A spin-1 Coulomb problem with Weyl spin–orbit coupling

In effective atomic units, H = ½p² + 2S·p − 1/r, with spin-1 matrices S. Enclose E, the second level with total angular momentum J = 1, in the 3D continuum.

Bounds are rounded outwards (lower ones down, upper ones up), and each ε up to which W ≥ 0 is proved is rounded down. Gaps and percentages come from the printed numbers.

Without the attraction, H₀ has the lowest band ½p² − √((2p_x)² + (2p_y)² + (2p_z)²). Its minimum is at |p| = 2, where the energy is E₀ = −2²/2 = −2.

Giving 0.1p² to the attraction puts its second level in this sector, n = 2, at −0.125/0.2. Then the band of H₀ − 0.1p² starts at −2²/1.6 = −2.5. Together, E ≥ −3.1250.

To prove E ≥ ε, show that H − ε has at most one negative eigenvalue. For a share t of the kinetic energy, write H − ε = [t(p² + λ²)/2 − 1/r] + W. The bracket is diagonal in the Sturmians, which are Coulomb functions with the common exponent λ and ⟨1/r⟩ = 1, here times i^ℓ. Its entries are tλn − 1, with n = radial nodes + ℓ + 1, so only the first few are negative. If W ≥ 0, then W ≥ WP(PWP)⁻¹PW for any projector P (Aronszajn), and with P on a few Sturmians that leaves a finite matrix.

Now P takes all Sturmians with n ≤ N. The upper bound is Rayleigh–Ritz's in the same shells, with its own λ, and both are checked in interval arithmetic.
N | functions | λ | t | lower | upper | gap/binding | seconds, given λ
2 | 3 | 2.4 | 0.16 | −2.85 | −0.1 | 8.5 | 0.008
3 | 6 | 2.3 | 0.14 | −2.70 | −1.2 | 4.6 | 0.008
5 | 12 | 2.3 | 0.1 | −2.50 | −2.08 | 1.3 | 0.008
7 | 18 | 2.3 | 0.082 | −2.402 | −2.249 | 0.47 | 0.008
10 | 27 | 2.3 | 0.071 | −2.342 | −2.309 | 0.10 | 0.008
14 | 39 | 2.3 | 0.067 | −2.3252 | −2.3219 | 0.010 | 0.01
20 | 57 | 2.3 | 0.067 | −2.323370 | −2.323304 | 2.0e-4 | 0.01
28 | 81 | 2.3 | 0.067 | −2.32333621 | −2.32333592 | 9.0e-7 | 0.01
The binding energy obeys 0.32333592 ≤ E₀ − E ≤ 0.32333621, and relative gaps use its lower end. The earlier lower bound falls short of the best upper one by 248% (shared kinetic energy).

At N = 20 and λ = 2.3, a small t leaves more Sturmians with tλn < 1, and a large t makes W ≥ 0 fail sooner:
t | 1/(tλ) | W ≥ 0 is proved up to ε = | lower
0.007 | 62.1 | −2.0327 | none found
0.02 | 21.7 | −2.0938 | none found
0.04 | 10.9 | −2.1892 | −2.32353
0.067 | 6.49 | −2.3209 | −2.323370
0.13 | 3.34 | −2.6428 | −2.643

The best Ritz function's moments (uncertified) are ⟨1/r⟩ ≈ 0.534, ⟨r⟩ ≈ 2.40 and ⟨S·p⟩ ≈ −2.06. The weights of ℓ = 0, 1 and 2 are 0.34461, 0.49715 and 0.15824.

Other levels, bounded the same way:
sector | level | lower | upper | level − E ≥ | ≤
J = 2 | 1 | −2.63360 | −2.63359 | −0.31027 | −0.31025
J = 3 | 1 | −2.45073 | −2.45072 | −0.12740 | −0.12738
J = 1 | 1 | −3.18257 | −3.18254 | −0.85924 | −0.85920

Varying a factor on the coupling:
factor | E₀ | binding at least | at most
0.3 | −0.18 | 0.19961 | 0.19963
0.7 | −0.98 | 0.28318 | 0.28319
1 | −2 | 0.32333 | 0.32334
1.4 | −3.92 | 0.36034 | 0.36035